Grand potential of free fermions on a three-dimensional net with coordination 6 at T = 1

The infinite net has sites A, B, C and D in each cell (r₁,r₂,r₃). The bonds are A–A(0,0,1), A–B, A–B(1,0,0), A–C, A–D(1,0,−1), B–B(0,0,1), B–C(0,1,0), B–D, C–C(0,0,1), C–D, C–D(1,0,0), D–D(0,0,1) and their translates, where a bare letter means cell 0. Spinless fermions hop with the one-particle matrix h, whose elements are −1 on every bond, with site energies 1 on A, D and −1 on B, C measured from the chemical potential. With Boltzmann's constant 1, bound W = −T ln 2 − Ω, where Ω is the grand potential per site.

Bounds are rounded outwards (lower ones down, upper ones up), and the gaps between them come from the printed numbers.

Over h's eigenvalues ε, Ω = ⟨ε⟩/2 − T⟨ln 2cosh(ε/2T)⟩. So W is the mean of g(x) = ln cosh((1/2)√x) over the spectrum of x = h². As a sum of T ln(1 + x/ν²) over Matsubara frequencies ν, g has derivatives of alternating sign. The largest absolute row sum of h is 7, so x ≤ 49.

Summing the squares in a row of hᵏ gives the diagonal of h²ᵏ.
At A and D, h²: 7×1² = 7; h⁴: 7² + 4² + 2×3² + 9×2² + 8×1² = 127; h⁶: 22² + 2×20² + 19² + 18² + 15² + 13² + 9² + 2×8² + 5×6² + 2×5² + 2×4² + 15×3² + 3×2² + 20×1² = 3001.
At B and C, h²: 7×1² = 7; h⁴: 7² + 2×3² + 11×2² + 8×1² = 119; h⁶: 3×19² + 18² + 16² + 15² + 13² + 8² + 2×7² + 6×6² + 4×4² + 16×3² + 8×2² + 14×1² = 2689.

For k = 0, 1, …, the moments mₖ = ⟨xᵏ⟩ begin 1, 7, 123, 2845, 74419, 2089417, 61507473, 1874044851. The means of (49 − x)xᵏ begin 42, 220, 3182, 64986, 1557114, 40873960.

A Gauss, Radau or Lobatto rule replaces the spectrum by a few weighted nodes with the same moments up to order K, fixing none, one or both ends of x's range as nodes. The others are the roots of a polynomial that is orthogonal under the weight which vanishes at those ends. The rule integrates a Hermite interpolant of g, whose remainder has one sign, so rules with a node at 0 give lower bounds and the others upper bounds.
K = 1: Lobatto gives (6/7) g(0) + (1/7) g(49), so W ≥ 0.401.
   Gauss gives g(7), so W ≤ 0.699.
K = 2: Radau gives (74/123) g(0) + (49/123) g(123/7), so W ≥ 0.564.
   Radau gives (882/919) g(110/21) + (37/919) g(49) ≈ 0.526 + 0.113, so W ≤ 0.639.
K = 3: Lobatto gives 0.5467 g(0) + 0.4404 g(1591/110) + 0.01286 g(49) ≈ 0 + 0.542 + 0.036, so W ≥ 0.578.
   Gauss, from the roots of 37x² − 992x + 2393, gives 0.7986 g(2.680) + 0.2014 g(24.13) ≈ 0.242 + 0.357, so W ≤ 0.599.
K = 4: Radau, from the roots of 2393x² − 85499x + 529756, gives 0.4259 g(0) + 0.45176 g(7.9771) + 0.12238 g(27.752) ≈ 0 + 0.35088 + 0.23815, so W ≥ 0.5890.
   Radau, from the roots of 21311x² − 507343x + 1042949, gives 0.76045 g(2.2727) + 0.235427 g(21.5340) + 0.004124 g(49) ≈ 0.19822 + 0.38532 + 0.01158, so W ≤ 0.5952.
K = 5: Lobatto, from the roots of x² − 32.5470x + 175.358, gives 0.3941 g(0) + 0.45585 g(6.8147) + 0.14857 g(25.732) + 0.001439 g(49) ≈ 0 + 0.31136 + 0.27477 + 0.00404, so W ≥ 0.5901.
   Gauss, from the roots of 112801x³ − 5146433x² + 54897532x − 72190310, gives 0.6594 g(1.526) + 0.2631 g(13.88) + 0.07752 g(30.22) ≈ 0.1185 + 0.3140 + 0.1597, so W ≤ 0.5922.

Gaps are relative to the last row's midpoint, W ≈ 0.591, and some odd K are skipped.
K | W ≥ | W ≤ | gap/W
6 | 0.59113 | 0.59178 | 0.11%
7 | 0.59124 | 0.59146 | 0.037%
8 | 0.591344 | 0.591415 | 0.012%
10 | 0.5913696 | 0.5913777 | 0.0014%
12 | 0.59137250 | 0.59137348 | 0.00017%
13 | 0.59137267 | 0.59137302 | 5.9×10⁻⁵%
These rules and 14 exact moments took 0.7 s. The high-temperature series begins 7/8 − 41/64 + 569/576 − 1265123/645120 ≈ −0.7388, with growing terms from the second on. Over a range of T, K = 8 gives:
T | W ≥ | W ≤
4 | 0.209599 | 0.209600
2 | 0.378400 | 0.378401
1 | 0.591344 | 0.591415
1/2 | 0.7796 | 0.7830
1/4 | 0.900 | 0.922

Now reverse the hopping's sign on the B–D bonds.
At A, h²: 7×1² = 7; h⁴: 7² + 3² + 9×2² + 9×1² = 103; h⁶: 2×18² + 16² + 15² + 2×13² + 10² + 3×6² + 2×4² + 17×3² + 4×2² + 21×1² = 1897.
At B, h²: 7×1² = 7; h⁴: 7² + 9×2² + 10×1² = 95; h⁶: 2×17² + 16² + 2×13² + 10² + 9² + 2×6² + 2×4² + 15×3² + 6×2² + 17×1² = 1633.
At C, h²: 7×1² = 7; h⁴: 7² + 2×3² + 9×2² + 8×1² = 111; h⁶: 2×19² + 2×16² + 15² + 2×13² + 4×6² + 3×4² + 15×3² + 5×2² + 17×1² = 2161.
At D, h²: 7×1² = 7; h⁴: 7² + 3² + 9×2² + 9×1² = 103; h⁶: 2×18² + 2×16² + 2×13² + 9² + 3×6² + 4² + 17×3² + 5×2² + 21×1² = 1897.
The moments become 1, 7, 103, 1897, 39075, 860737, …, first differing at m₂. With the same K for both models, it takes K = 3 to prove that this lowers Ω, by W ≥ 0.601 against the old bound, W ≤ 0.599.